Saturation field of competing exchange on a three-coordinated hexagonal net, J = (1, −1, 0.8)

Spins 1/2 sit on an infinite three-coordinated hexagonal net. Its 3D cell has twelve sites (A1 to A12), and A4(0,0,1) is A4 shifted by (0,0,1) cells. Each cell's 18 bonds form three symmetry classes:
class 1, J₁ = 1: A1–A2, A3–A4(0,0,1), A5–A6, A7–A8(0,0,1), A9–A12, A10–A11 (making dimers)
class 2, J₂ = −1: A1–A11(0,−1,−1), A2–A9(1,0,1), A3–A5, A4–A7, A6–A8, A10–A12(1,1,0) (making dimers)
class 3, J₃ = 0.8: A1–A4, A2–A3, A5–A10, A6–A11(0,0,−1), A7–A12, A8–A9 (making dimers)
H = Σ J Sᵢ·Sⱼ − h Σ Sᶻᵢ counts each bond once, with ħ = 1. Bound h*, the least h at which the fully polarized state is a ground state.

Bounds are rounded outwards (lower ones down, upper ones up), and a tiny safety margin can shift even round values. Gaps come from the printed bounds.

Let p₁, p₂, p₃ average the singlet projector Π = 1/4 − S·S by class, and n average ν = 1/2 − Sᶻ. A cell's energy exceeds the polarized state's by −6p₁ + 6p₂ − 4.8 p₃ + 12hn. Since 0 ≤ Πᵢⱼ ≤ νᵢ + νⱼ, and the antiferromagnetic couplings sum to 1.8 at A1, h* ≤ 1.8.

Give a magnon, or one flipped spin, the amplitudes u = −5, 6, −5, 6, −2, −2, 6, −5, 6, 2, 2, −5 on A1, A2, A3, A4, A5, A6, A7, A8, A9, A10, A11, A12, changing sign with each step along the second axis. A bond's Π is then (Δu)²/2, and by class Σ(Δu)² is 4 × 11² = 484, 4 × 3² = 36 and 2 × 4² + 4 × 11² = 516. So h* ≥ (484 − 36 + 0.8 × 516)/(2 × 260) = 538/325 > 1.655.

This optimized state lies below the polarized one for h under its entry, by interval arithmetic.
state | h* ≥
one magnon, with Bloch phases (0°, 0°, 72°) per cell | 1.719
A search for compact bound states of two, three or four magnons found none that beats one magnon.

Spread the coefficients of −6p₁ + 6p₂ − 4.8 p₃ + 12hn over a cluster to make an operator W, perhaps with added terms whose weights cancel over equivalent places. If W ≥ 0, then summing its symmetry copies shows that no state lies below the polarized one, so h* ≤ h. Here are six of 50 clusters tried with tuned weights, each the best trade-off of bound and simplicity in its size range, except V, picked as a weaker contrast:
I, a class-2 bond with its four neighbours: A1, A11(0,−1,−1), A4, A6(0,−1,0), A2, A10(0,−1,−1)
II, a class-1 bond with two of its four neighbours and four further sites: A1, A2, A3, A4, A5, A7, A6, A8(0,0,1)
III, a decagon: A1, A2, A3, A5, A6, A8, A9, A12, A7, A4
IV, a decagon with two of its ten neighbours: A1, A2, A3, A5, A6, A8, A9, A12, A7, A4, A4(0,0,1), A7(0,0,−1)
V, a class-3 bond with its four neighbours and six further sites: A1, A4, A2, A3(0,0,−1), A7, A11(0,−1,−1), A3, A2(0,0,−1), A8(0,0,1), A10(0,−1,−1), A12, A6(0,−1,0)
VI, a decagon with four of its ten neighbours: A1, A2, A3, A5, A6, A8, A9, A12, A7, A4, A3(0,0,−1), A8(0,0,1), A10, A11(0,0,−1)
The table has the best h at which a search by Newton's method certified each, to 0.001, with the number of free weights in brackets.
cluster | sites | equal weights | tuned weights | added pair terms | added three-site terms | gap relative to 1.719 | seconds
I | 6 | 2.038 | 1.801 (2) | none free | none free | 4.8% | 0.9
II | 8 | 2.422 | 1.801 (4) | 1.736 (10) | 1.736 (18) | 0.99% | 1
III | 10 | 2.289 | 1.736 (7) | 1.736 (21) | 1.736 (61) | 0.99% | 2
IV | 12 | 2.063 | 1.736 (9) | 1.721 (29) | not run | 0.12% | 5
V | 12 | 2.142 | 1.801 (8) | 1.801 (24) | not run | 4.8% | 3
VI | 14 | 2.110 | 1.736 (11) | 1.720 (57) | not run | 0.058% | 40

At h = 1.74, number the sites of III from 1 to 10 and share out these weights evenly:
Π, class 1, total −6: −4 over 1–2, 7–8; −2 over 4–5
Π, class 2, total 6: 4 over 3–4, 5–6; 2 over 9–10
Π, class 3, total −4.8: −2.4 over 1–10, 8–9; −2.4 over 2–3, 6–7
ν, total 20.88: 6.38 over 1, 8; 6.2 over 2, 7; 2.2 over 3, 6; 3.9 over 4, 5; 2.2 over 9, 10
With 1 to 6 flipped spins, W's lowest levels are 0.00070, 0.12, 0.40, 0.93, 1.6, 3.7, and no other sector of flipped spins goes below the least of them. Interval Cholesky factorization proves W ≥ 0.00070 outside the polarized state, where it vanishes, so h* ≤ 1.74. The table's 1.736 comes from a separate certificate at that h, with the weights tuned to seven decimals.

The best upper bound is the table's entry for VI with added pair terms, whose certificate isn't printed. So 1.719 ≤ h* ≤ 1.720. The two sides are only 0.001 apart.